A one-dimensional cluster A₂BC with contact forces

The real line holds two bosons A of mass 1, one particle B of mass 1 and one particle C of mass 9. H = Σpᵢ²/2mᵢ + Σgᵢⱼδ(xᵢ − xⱼ) over six pairs (ħ = 1), where g(AA) = −1, g(AB) = −3, g(AC) = −1 and g(BC) = 1. Is A₂BC stable, and where is the bottom E of its spectrum?

Decimal bounds, including those on the margin of stability, are rounded outwards (lower ones down, upper ones up). Percentages come from the printed bounds.

A pair of reduced mass μ has the cusp exp(−κ|x|), with κ = −μg: κ(AA) = 1 × 1/2 = 1/2, κ(AB) = 3 × 1/2 = 3/2, κ(AC) = 1 × 9/10 = 9/10 and κ(BC) = −1 × 9/10 = −9/10. So A₂ is bound at −½ × 1/2 × 1 = −1/4, AB is bound at −½ × 3/2 × 3 = −9/4 and AC is bound at −½ × 9/10 × 1 = −9/20.

Hall–Post: the internal kinetic energy is the sum of the pairs' relative ones with weights (mᵢ + mⱼ)/12, and each weight divides that pair's energy. Dropping the BC repulsion leaves E ≥ −(1/4)/(1/6) − 2 × (9/4)/(1/6) − 2 × (9/20)/(5/6) = −1479/50 = −29.5800.

Barta: E is at least the least Hψ/ψ of any positive ψ. The product ψ of the six cusps cancels every δ, and decays in each gap at the rate a = Σκ of the pairs spanning it. With vᵢ = −∂ᵢ ln ψ/mᵢ, the six orderings up to reflection have
ordering | a | v | Hψ/ψ = −Σ½mv² | probability, rounded to sum to 1
AABC | 29/10, 24/5, 9/10 | −29/10, −19/10, 39/10, 1/10 | −841/200 − 361/200 − 1521/200 − 9/200 = −683/50 | 0.1121
AACB | 29/10, 24/5, 21/10 | −29/10, −19/10, 3/10, 21/10 | −841/200 − 361/200 − 81/200 − 441/200 = −431/50 | 0.0481
ABAC | 29/10, 2, 9/10 | −29/10, 9/10, 11/10, 1/10 | −841/200 − 81/200 − 121/200 − 9/200 = −263/50 | 0.2692
ABCA | 29/10, 2, 29/10 | −29/10, 9/10, −1/10, 29/10 | −841/200 − 81/200 − 9/200 − 841/200 = −443/50 | 0.0835
ACAB | 29/10, 2, 21/10 | −29/10, 1/10, −1/10, 21/10 | −841/200 − 9/200 − 1/200 − 441/200 = −323/50 | 0.1154
BAAC | 21/10, 2, 9/10 | −21/10, 1/10, 11/10, 1/10 | −441/200 − 1/200 − 121/200 − 9/200 = −143/50 | 0.3717
The least value, in AABC, proves E ≥ −683/50 = −13.6600. The probabilities go as 1/Πa, and averaging with their unrounded values gives E ≤ −5.9106.

The v need not be a gradient. Squaring ∂ᵢ + mᵢvᵢ proves E ≥ −max Σ½mv² whenever the separation speeds of two neighbours, before and after their exchange, add up to at least −2g: 2 for AA, 6 for AB, 2 for AC and −2 for BC. The optimum rounds to this, with v reversed and negated in mirror images.
ordering | v | Σ½mv²
AABC | −2.14, −1.14, 2.84, 0.05 | 6.98365
AACB | −2.82, −1.82, 0.39, 1.18 | 7.01305
ABAC | −3.31, −0.79, 1.23, 0.32 | 7.00735
ABCA | −2.33, 0.86, −0.14, 2.77 | 7.0089
ACAB | −2.66, 0.02, −0.19, 2.62 | 6.98985
BAAC | −3.51, −0.03, 0.97, 0.29 | 7.0094
In AABC, for instance, AA has 2 × 1 = 2, AB has 3.98 + 2.02 = 6 with ABAC and BC has −2.79 + 0.79 = −2 with AACB. Hence E ≥ −7.01305.

For an upper bound, let the rate in a gap depend freely on the two groups that it separates: a = 2.8 for A–ABC, 2.8 for B–A₂C, 1.7 for C–A₂B, 4.4 for A₂–BC and 2.8 for AB–AC.
ordering | probability | v | Σ½mv² | contacts Σga
AABC | 0.1502 | −2.8, −1.6, 2.7, 17/90 | 9.006 | −2.8 − 13.2 + 1.7 = −14.3
AACB | 0.0912 | −2.8, −1.6, 8/45, 2.8 | 9.262 | −2.8 − 4.4 + 2.8 = −4.4
ABAC | 0.2360 | −2.8, 0, 1.1, 17/90 | 4.686 | −8.4 − 8.4 − 1.7 = −18.5
ABCA | 0.1433 | −2.8, 0, 0, 2.8 | 7.840 | −8.4 + 2.8 − 2.8 = −8.4
ACAB | 0.1433 | −2.8, 0, 0, 2.8 | 7.840 | −2.8 − 2.8 − 8.4 = −14
BAAC | 0.2360 | −2.8, 0, 1.1, 17/90 | 4.686 | −8.4 − 2.8 − 1.7 = −12.9
The unrounded entries give E ≤ −6.5139, and sums of 3, 8 and 24 such functions, with identical particles told apart and then symmetrized, give −6.5959, −6.6436 and −6.6523 (1.3 s).

Against E ≤ −6.6523, relative gaps are 345% for Hall–Post, 105% for Barta and 5.2% for the unrounded v, whose bound is −7.0004 (20 ms). Dropping the BC repulsion lowers that to −7.843. Uncertified, the optimum's multipliers (and the trial state) give probability 0.178 (0.221) to ABAC, 0.168 (0.204) to BAAC and 0.163 (0.163) to ACAB, the trial state's three likeliest orderings, while ⟨δ⟩ is 1.31 (1.32) for AA, 1.75 (1.72) for AB, 1.34 (1.24) for AC and 0.47 (0.82) for BC.

The same bound on the fragments gives thresholds of at least −5.8196 for C + A₂B, −27/10 for AB + AC, at least −2.6382 for A + ABC, at least −1.5439 for B + A₂C and −1/4 for A₂ + BC. So A₂BC is stable, by at least 0.8327, or about 13% of |E|.